A ±J spin glass on the square lattice, repeating every 30 sites

The infinite square lattice consists of the integer points (x, y), with metric R² = x² + y². Spins σ = ±1 have H = −Σ J σσ′, with bonds on the pairs at R² = 1. The couplings have periods (6,0) and (0,5). Counting x from 0 along each row, the rows y = 0 to 4 of a cell are abcdef, ghijkl, mnopqr, stuvwx, yzABCD. Two letters name a bond, which may cross into the next cell. Unless listed, J = 1.

Sample 1: J = −1 on ab, bc, ci, cA, dj, fl, gh, hn, jp, kq, lr, ms, op, ou, pq, st, tu, wx, yz, zA, CD.
Sample 2: J = −1 on ab, ag, ay, bh, cd, gm, hi, hn, ij, mr, op, pv, sx, tu, tz, uA, wC, xD, yz, yD, zA, AB.
Sample 3: J = −1 on ay, bh, bz, de, dj, fD, ij, jk, lr, ms, qr, st, sy, tu, yD, BC, CD.
Sample 4: J = −1 on ag, ay, bc, bh, bz, de, dB, ek, eC, fD, io, kl, kq, mr, ms, no, ou, pq, pv, qr, qw, rx, tu, vw, vB, xD, yz, yD, BC, CD.

Bound each sample's ground-state energy per cell, E₀, over all configurations of the infinite lattice.

Per cell, E = −S + 2W, where S is the sum of the strengths |J|, and W is that sum over the broken (positive) terms. A loop with a negative product of J is frustrated: it must break a bond. If such loops are weighted so that those through each term add to at most its strength, their total weight is at most W. Those tried here repeat no letter, and loops must close in the infinite lattice.

Sample 1 has S = 60. Its shortest candidates have 4 terms (aflg, bcAz, cdBA, dekj, efDC, eflk, glrm, hion, jkqp, mrxs, pqwv, qrxw), and the best weights give W ≥ 7. Breaking cA, ef, gl, hi, jk, pv, rx in every cell would pay for these, but gives bcionh no break. Allowing up to 6, 8 terms (40, 144 candidates) gives 22/3, 8.
The certificate puts weight 1 on aflg, cdBA, dekj, efDC, mrxs, pqwv, bcionmgh, hijpoutn. So E₀ ≥ −60 + 2·8 = −44.
Setting σ = −1 only on b, f, h, i, j, m, n, o, q, r, t, x, z, D, and reversing all spins with each step of (6,0), breaks cA, ef, gl, gm, hn, jk, mr, qw, so W = 8 and E₀ = −44. The shortest loops proved 88% of W. A ground state can break terms with spare strength only at zero density, and here these are ab, ay, bz, kl, kq, lr, qr, st, sy, tz, uv, uA, vB, wx, wC, xD, yz, yD, zA, BC.

Sample 2 has S = 60. Its shortest candidates have 4 terms (abhg, abzy, aflg, bcAz, nout, pqwv, sxDy, vwCB), and the best weights give W ≥ 5. Breaking ag, bz, no, sx, vw in every cell would pay for these, but gives hioutn no break. Allowing up to 6, 8 terms (32, 134 candidates) gives 17/3, 6.
The certificate puts weight 1 on abzy, aflg, sxDy, vwCB, hiouAztn, mnopvuts. So E₀ ≥ −60 + 2·6 = −48.
Setting σ = +1 only on b, c, i, m, n, o, s, t, y, A breaks ag, bz, ou, pv, wC, xD, so W = 6 and E₀ = −48. The shortest loops proved 83% of W.

Sample 3 has S = 60. Its shortest candidates have 4 terms (abhg, afDy, bcAz, bcih, dekj, glrm, ijpo, jkqp, mrxs, nout, qrxw, tuAz, vwCB, wxDC), and the best weights give W ≥ 9.
The certificate puts weight 1 on abhg, afDy, bcAz, dekj, glrm, ijpo, nout, qrxw, vwCB. So E₀ ≥ −60 + 2·9 = −42.
Setting σ = +1 only on j, r, s, x, D breaks ay, bh, bz, de, jp, mr, tu, wx, BC, so W = 9 and E₀ = −42. Strength is spare on cd, ci, dB, ef, eC, fl, hi, hn, kl, kq, mn, ms, pq, pv, st, sx, sy, tz, uv, uA, xD, yz, AB, CD.

Sample 4 has S = 60. Its shortest candidates have 4 terms (abzy, afDy, aflg, cdBA, efDC, glrm, ijpo, klrq, mnts, mrxs, nout, qrxw, stzy, tuAz, uvBA, vwCB), and the best weights give W ≥ 9.
The certificate puts weight 1 on abzy, aflg, cdBA, efDC, ijpo, klrq, mrxs, tuAz, vwCB. So E₀ ≥ −60 + 2·9 = −42.
Setting σ = +1 only on a, b, d, j, k, o, p, w, x, C, and reversing all spins with each step of (6,0), breaks cd, fD, gl, ij, ms, qr, tu, vB, yz, so W = 9 and E₀ = −42. Strength is spare on bc, bh, ci, de, dj, ek, gh, gm, hi, hn, jk, mn, no, nt, ou, pq, pv, qw, st, sy, uv, wx, xD, yD.

All this took 0.4 s, with the cell's loops already listed.